A parabolic quantum dot with Rashba coupling in a magnetic field

An electron in the continuum plane has H = ½π² + ½r² + 0.25(σ_xπ_y − σ_yπ_x) − 0.1σ_z, with π = p + 0.75(−y, x) for a field B = 1.5, Pauli matrices σ and ħ = m = e = 1. Enclose E, the lowest level with J = L_z + σ_z/2 = −1/2.

Bounds, including intermediate ones, are rounded outwards (lower ones down, upper ones up). Relative gaps and percentages come from the printed numbers.

The Fock–Darwin frequencies are Ω = √(1 + 0.5625) = 1.25 and Ω ± B/2 = 2 and 0.5. With n₊ and n₋ circular quanta, L_z = n₊ − n₋ and the energy is 1.25 + 2n₊ + ½n₋ − 0.1σ_z. The coupling raises n₊ while turning ↑ to ↓, with the squared element (0.25·2)²(n₊ + 1)/1.25 = 0.2(n₊ + 1), and raises n₋ while turning ↓ to ↑, with 0.0125(n₋ + 1). The sector is a chain with energies aᵢ and bonds bᵢ from i to i + 1:
i | n₊, n₋, spin | aᵢ | bᵢ²
0 | 0, 0, ↓ | 1.35 | 0.0125
1 | 0, 1, ↑ | 1.65 | 0.2
2 | 1, 1, ↓ | 3.85 | 0.025
3 | 1, 2, ↑ | 4.15 | 0.4
4 | 2, 2, ↓ | 6.35 | 0.0375
5 | 2, 3, ↑ | 6.65 | 0.6
6 | 3, 3, ↓ | 8.85 | 0.05

Read as a gauge field, the coupling costs 0.0625, and the diamagnetic inequality gives H ≥ 1 − 0.0625 − 0.1 = 0.8375. Completing a square on each mode instead leaves 1.25 − 0.1 − 0.1 for ↑ and 1.25 + 0.1 − 0.025 for ↓, so H ≥ 1.05.

Cutting the chain gives upper bounds. For lower bounds, Cauchy–Schwarz trades each bond b of the tail for shifts −w and −b²/w of its two sites. If the tail then stays above ε, there are at most as many levels below ε as negative pivots dᵢ = aᵢ − ε − bᵢ²/dᵢ₊₁.

Keep 3 sites, with w alternating between 0.0091 and 0.08 from b₂ on. Site 3 becomes 4.15 − 0.08 − 0.025/0.0091 ≥ 1.322747, and site 4 becomes 6.35 − 0.0091 − 0.4/0.08 ≥ 1.340900. Every two sites these rise by 1.1 and 0. At ε = 1.303332:
  d₂ = 2.546668 − 0.0091 ≈ 2.537568
  d₁ = 0.346668 − 0.2/2.537568 ≈ 0.26785238
  d₀ = 0.046668 − 0.0125/0.26785238 ≈ 0.00000050
With no negative pivots, E ≥ 1.303332. The plain cut at ε = 1.303374 has
  d₂ = 2.546626
  d₁ = 0.346626 − 0.2/2.546626 ≈ 0.26809071449
  d₀ = 0.046626 − 0.0125/0.26809071449 ≈ −0.0000000088
With one negative pivot, E ≤ 1.303374.

Keep 5 sites, with w alternating between 0.0072 and 0.08 from b₄ on. Site 5 becomes 6.65 − 0.08 − 0.0375/0.0072 ≥ 1.3616666666, and site 6 becomes 8.85 − 0.0072 − 0.6/0.08 ≥ 1.3428000000. Every two sites these rise by 0.76 and 0. At ε = 1.3033327288:
  d₄ = 5.0466672712 − 0.0072 ≈ 5.03946727
  d₃ = 2.8466672712 − 0.4/5.03946727 ≈ 2.767293802
  d₂ = 2.5466672712 − 0.025/2.767293802 ≈ 2.53763317443
  d₁ = 0.3466672712 − 0.2/2.53763317443 ≈ 0.267853673547
  d₀ = 0.0466672712 − 0.0125/0.267853673547 ≈ 0.000000000095
With no negative pivots, E ≥ 1.3033327288. The plain cut at ε = 1.3033327306 has
  d₄ = 5.0466672694
  d₃ = 2.8466672694 − 0.4/5.0466673 ≈ 2.76740704
  d₂ = 2.5466672694 − 0.025/2.76740704 ≈ 2.5376335423
  d₁ = 0.3466672694 − 0.2/2.5376335423 ≈ 0.267853683172
  d₀ = 0.0466672694 − 0.0125/0.267853683172 ≈ −0.000000000028
With one negative pivot, E ≤ 1.3033327306.

In exact arithmetic, with gaps relative to the oscillator energy 1.25:
sites | first w | lower | upper | relative gap | seconds
1 | 0.047 | 1.302 | 1.351 | 0.039 | 0.04
2 | 0.08 | 1.3031 | 1.3130 | 0.0079 | 0.05
3 | 0.0091 | 1.303332 | 1.303374 | 3.4e-5 | 0.04
4 | 0.08 | 1.3033327 | 1.3033339 | 9.6e-7 | 0.04
5 | 0.0072 | 1.3033327288 | 1.3033327306 | 1.4e-9 | 0.06

The eigenstate's weights on sites 0 to 4 are about 0.84770, 0.14769, 0.00459, 1.5e-5 and 2.4e-7 (uncertified). They give ⟨σ_z⟩ ≈ −0.705. Second-order perturbation theory from site 0 gives 1.35 − 0.0125/0.3 ≈ 1.30833, which is above the best upper bound by 0.40% of 1.25.

The lowest level at six values of J:
J | without the coupling | lower | upper
3/2 | 3.15 | 2.98081 | 2.98082
1/2 | 1.15 | 1.06238 | 1.06239
−1/2 | 1.35 | 1.30333 | 1.30334
−3/2 | 1.85 | 1.76784 | 1.76785
−5/2 | 2.35 | 2.23802 | 2.23803
−7/2 | 2.85 | 2.71178 | 2.71179
Of these, J = 1/2 is the lowest. Any other J has n₊ ≥ 2 or n₋ ≥ 4, so its quanta carry at least 2. Completing squares with a share 0.2 of that energy absorbs the coupling, and leaves at least 1.25 + 0.8·2 + min(−0.1 − 0.1/0.2, 0.1 − 0.025/0.2) ≥ 2.250, so J = 1/2 is the ground state.